Handy–Bessis bounds for a symmetric top in the potential −10 cos θ + 2 cos²θ, with M = 3 and K = −1

A symmetric top, whose axis is at an angle θ to a field, has H = J² + V with V = −10 cos θ + 2 cos²θ. Energies are in units of the rotational constant B, and leave out the constant (A − B)K². The angular momentum is M = 3 about the field and K = −1 about the axis, and J is not truncated. Bound the lowest level of this sector, E₀.

Bounds, including derived ones, are rounded outwards (lower ones down, upper ones up). Widths and widening factors come from the printed numbers.

Let z = cos θ, with a prime for d/dz. The lowest state has no node, so μₜ = ∫zᵗ Gψ dz, with G = (1 − z)² (1 + z), are the moments of a positive measure. For a test function Gh, (H − E)Gh = GR with
  R = (z² − 1)h″ + (8z + 2)h′ + (2z² − 10z + 12 − E)h.
At E = E₀, ∫GRψ dz = 0. Taking h = zᵗ gives
  2μₜ₊₂ − 10μₜ₊₁ + [(t + 3)(t + 4) − E]μₜ + 2tμₜ₋₁ − t(t − 1)μₜ₋₂ = 0
With μ₀ = 1, in terms of E and μ₁,
  μ₂ = −6 + 0.5E + 5μ₁
  μ₃ = −31 + 2.5E + 15μ₁ + 0.5Eμ₁
  μ₄ = −64 + 2E + 0.25E² − 2μ₁ + 5Eμ₁
  μ₅ = 349 − 59.5E + 2.5E² − 337μ₁ + 22Eμ₁ + 0.25E²μ₁
  μ₆ = 3625 − 392.5E + 6.5E² + 0.125E³ − 1659μ₁ − 33Eμ₁ + 3.75E²μ₁

Their Hankel matrix must be positive, also when weighted by 1 − z². For instance,
  μ₂ − μ₁² = −6 + 0.5E + 5μ₁ − μ₁² ≥ 0
  μ₂μ₄ − μ₃² = −577 + 111E − 6.75E² + 0.125E³ + 622μ₁ − 65Eμ₁ + 1.25E²μ₁ − 235μ₁² + 10Eμ₁² − 0.25E²μ₁² ≥ 0
Where that fails, some h has R > 0, which the integral above forbids at E₀. At E = 12.7,
  h = z² + 2z + 1.55
  h′ = 2z + 2
  h″ = 2
  R = 2z⁴ − 6z³ + 0.4z² + 3.1z + 0.915
R is positive for −1 < z < 1, with minimum 0.16 at z ≈ −0.366. As h > 0 too, the local energy E + R/h exceeds E, and E₀ > 12.7 (Barta).
At E = 13.319,
  h = z⁴ + 50z³ + 258z² + 547.8z + 438.8
  h′ = 4z³ + 150z² + 516z + 547.8
  h″ = 12z² + 300z + 516
  R = 2z⁶ + 90z⁵ + 58.681z⁴ − 42.35z³ − 8.702z² + 3.8518z + 0.8228
R is positive for −1 < z < 1, with minimum 0.096 at z ≈ −0.221. Also h > 0, so E₀ > 13.319.
At E = 13.7,
  h = −z² − 3z − 2.5
  h′ = −2z − 3
  h″ = −2
  R = −2z⁴ + 4z³ + 8.7z² + 2.1z + 0.25
R is positive for −1 < z < 1, with minimum 0.11 at z ≈ −0.134. Here h < 0, so the local energy E + R/h is below E, and E₀ < 13.7.
At E = 13.33,
  h = z⁴ − 300z³ − 1600z² − 3420z − 2739
  h′ = 4z³ − 900z² − 3200z − 3420
  h″ = 12z² − 1800z − 3200
  R = 2z⁶ − 610z⁵ − 157.33z⁴ + 567z³ + 238z² − 21.4z + 2.87
R is positive for −1 < z < 1, with minimum 2.4 at z ≈ 0.0395. Here h < 0, so the local energy E + R/h is below E, and E₀ < 13.33.
The table has the best bounds found as more moments are used, each with an exactly checked h. Diagonalization guides the search for E. The interval's width is relative to the first excitation energy in this sector, E₁ − E₀ ≈ 8.51.

moments up to | matrix size | E₀ | width | seconds
z² | 2 | [3.9, 24.1] | 2.4 | 0.02
z⁴ | 3 | [12.89, 13.60] | 0.083 | 0.02
z⁶ | 4 | [13.3203, 13.3272] | 8.1×10⁻⁴ | 0.03
z⁸ | 5 | [13.322932, 13.3229442] | 1.4×10⁻⁶ | 0.03
z¹⁰ | 6 | [13.32294051, 13.32294058] | 8.2×10⁻⁹ | 0.03

With moments up to z⁴: leaving out the matrix weighted by 1 − z² widens the interval to [12.6, 15.0], by a factor of 3.4.

E₀ is concave in the coefficient of z² in V, with slope ⟨z²⟩. The same method gives E₀ ≥ 13.2596942 at 1.4 and E₀ ≥ 13.3855489 at 2.6. The chords to E₀ ≤ 13.32294058 at 2 put ⟨z²⟩ in [0.1043, 0.1055], and diagonalization gives 0.1049.

Perturbation theory about the free top multiplies its lowest state by 1 + h₁ + h₂ + …, with
  h₁ = (47z − 4z²)/36
  h₂ = (−1399z + 128816z² − 21456z³ + 864z⁴)/171072
Its partial sums, of the terms as rounded, compare with the best bounds on E₀ as follows.

order | energy term | sum | (sum − nearer bound)/(E₁ − E₀)
0 and 1 | 89/6 ≈ 14.83333 | 14.83333 | 0.18
2 | ≈ −1.52234 | 13.31099 | −0.0014
3 | ≈ −0.09544 | 13.21555 | −0.013
4 | ≈ 0.10105 | 13.31660 | −7.5×10⁻⁴
5 | ≈ 0.02521 | 13.34181 | 0.0022
6 | ≈ −0.01531 | 13.32650 | 4.2×10⁻⁴

Let E* be the lowest level for M = 4. With test functions (1 − z)^(5/2) (1 + z)^(3/2) h,
  R = (z² − 1)h″ + (10z + 2)h′ + (2z² − 10z + 20 − E)h
  2μₜ₊₂ − 10μₜ₊₁ + [(t + 4)(t + 5) − E]μₜ + 2tμₜ₋₁ − t(t − 1)μₜ₋₂ = 0
  μ₂ = −10 + 0.5E + 5μ₁
  μ₃ = −51 + 2.5E + 10μ₁ + 0.5Eμ₁
  μ₄ = −44 − 3E + 0.25E² − 57μ₁ + 5Eμ₁
At E = 21,
  h = z² + 2.4z + 2.4
  h′ = 2z + 2.4
  h″ = 2
  R = 2z⁴ − 5.2z³ + 1.8z² + 1.6z + 0.4
R is positive for −1 < z < 1, with minimum 0.20 at z ≈ −0.217. Also h > 0, so E* > 21.
At E = 21.46,
  h = −z² − 3.4z − 3.4
  h′ = −2z − 3.4
  h″ = −2
  R = −2z⁴ + 3.2z³ + 6.66z² + 0.964z + 0.164
R is positive for −1 < z < 1, with minimum 0.13 at z ≈ −0.0769. Here h < 0, so the local energy E + R/h is below E, and E* < 21.46.
Moments up to z¹⁰ put E* in [21.27081387, 21.27081388], and E* − E₀ in [7.94787329, 7.94787337].